Quantum bond vibrations in a C₁₂H₁₀²⁺ skeleton with one five-membered ring and one six-membered ring

In a Su–Schrieffer–Heeger model without Coulomb terms, 10 π electrons in all, each of spin ½, move on 12 carbon atoms, bonded along 1–2–3–4–5–6–1, 4–7–8–9–10–11–12–8. The one-electron matrix h has −t on each of the 13 bonds, and each t is the coordinate of its own untruncated oscillator, with the potential (t − 1)²/κ and the quantum ω. In units of an unstrained bond's hopping, κ = 0.8 and ω = 0.1. Enclose the ground energy E, counted from the free oscillators' zero-point energy.

Bounds are rounded outwards (lower ones down, upper ones up), and both terms of a bond's energy are rounded so as to lower it. The tables' gaps come from the printed numbers.

At t = 1, det(x + h) = (x − 1)(x + 1)(x − 2)(x² + x − 1)(x⁷ + x⁶ − 8x⁵ − 7x⁴ + 17x³ + 10x² − 10x − 2). The occupied Hückel levels are −2.246, −2.000, −1.334, −1.000, −0.793, which give −14.746. A Lewis structure that doubles 1–6, 2–3, 4–5, 7–8, 9–10, at t = 1.8, gives E ≤ −5·2.8 = −14.

At any geometry the electrons' energy is at least −tr|X| − 2μ, with X = h − μ, and tr|X| ≤ tr(A + XA⁻¹X)/2 for every matrix A > 0. That is quadratic in the t's, so H lies above a set of softened harmonic oscillators. For μ = 0 and a diagonal A, each atom adds −A/2. A bond gains −ct², with c the mean of 1/A on its two atoms, and its ground energy is −c/(1 − κc) + (ω/2)(√(1 − κc) − 1).
A = 2.3, as in McClelland's bound, gives E ≥ −12·1.15 − 13(0.6667 + 0.0097) = −22.5932. Better, take A = 2.2 on the ten atoms with two bonds and 2.6 on the two atoms with three bonds:
seven bonds of type 2–2: c = 5/11, 1 − κc = 7/11, energy −0.7143 − 0.0102
six bonds of type 2–3: c = 60/143, 1 − κc = 95/143, energy −0.6316 − 0.0093
So E ≥ −(10·2.2 + 2·2.6)/2 − 7·0.7245 − 6·0.6409 = −22.5169.

From above, relaxing the bonds to t = 1 + κp, with p the bond order, moves the levels to −3.26, −2.89, −1.98, −1.55, −1.29, at an elastic cost of 3.610. From the unrounded levels, that determinant gives E ≤ −18.333, and mixing in states with one phonon and one electron–hole pair gives E ≤ −18.397 (30 ms). The unrounded levels' HOMO–LUMO gap goes from 0.175 to 0.657. The tables give upper minus lower bound relative to the upper bound's gain over Hückel, here 3.651. The choice A = |X|, with μ at the Fermi level, makes the inequality exact at one geometry. At the relaxed one its diagonal is 2.03, 2.06, 1.99, 2.35, 1.99, 2.06, 1.94, 2.33, 1.63, 1.92, 1.92, 1.63. The first two rows are worked above, and the last bound is a separate certificate with a full matrix A.
A | E ≥ | gap
a number | −22.5932 | 115%
by number of bonds | −22.5169 | 113%
|X| with every t ≈ 1.45 | no bound: the oscillators are unstable | undefined
|X| at the relaxed geometry | no bound: the oscillators are unstable | undefined
optimized (90 ms) | −18.747 | 9.6%

The optimized A leaves frequencies of 0.11, 0.12, 0.46, 0.52, 0.55, 0.56, 0.57, 0.63, 0.67, 0.67, 0.72, 0.76, 0.78 times ω. Against the determinant it loses 0.414, 29% of that in the potential's minimum and 71% in zero-point energy, while the phonon admixture gains 0.064. Uncertified:
bonds | Hückel p | relaxed t | mean t in the lower bound
1–2, 1–6 | 0.65 | 1.52 | 1.49
2–3, 5–6 | 0.69 | 1.55 | 1.55
3–4, 4–5 | 0.58 | 1.46 | 1.42
4–7 | 0.49 | 1.38 | 1.42
7–8 | 0.65 | 1.51 | 1.46
8–9, 8–12 | 0.48 | 1.40 | 1.36
9–10, 11–12 | 0.31 | 1.21 | 1.38
10–11 | 0.82 | 1.70 | 1.50

one change | range of relaxed t | E ≥, relaxed A | E ≥, optimized A | E ≤ | gap
ω = 0.03 | as above | unstable | −18.536 | −18.353 | 5.1%
ω = 0.3 | as above | unstable | −19.286 | −18.499 | 21%
ω = 0.5 | as above | unstable | −19.756 | −18.581 | 31%
ω = 1 | as above | unstable | −20.768 | −18.738 | 51%
κ = 0.1 | 1.03 to 1.08 | −15.270 | −15.265 | −15.204 | 13%
κ = 0.2 | 1.06 to 1.17 | −15.782 | −15.768 | −15.661 | 12%
κ = 0.3 | 1.09 to 1.25 | unstable | −16.266 | −16.117 | 11%
κ = 1.2 | 1.29 to 2.07 | unstable | −20.757 | −20.223 | 9.7%
κ = 1.5 | 1.33 to 2.37 | unstable | −22.281 | −21.596 | 10%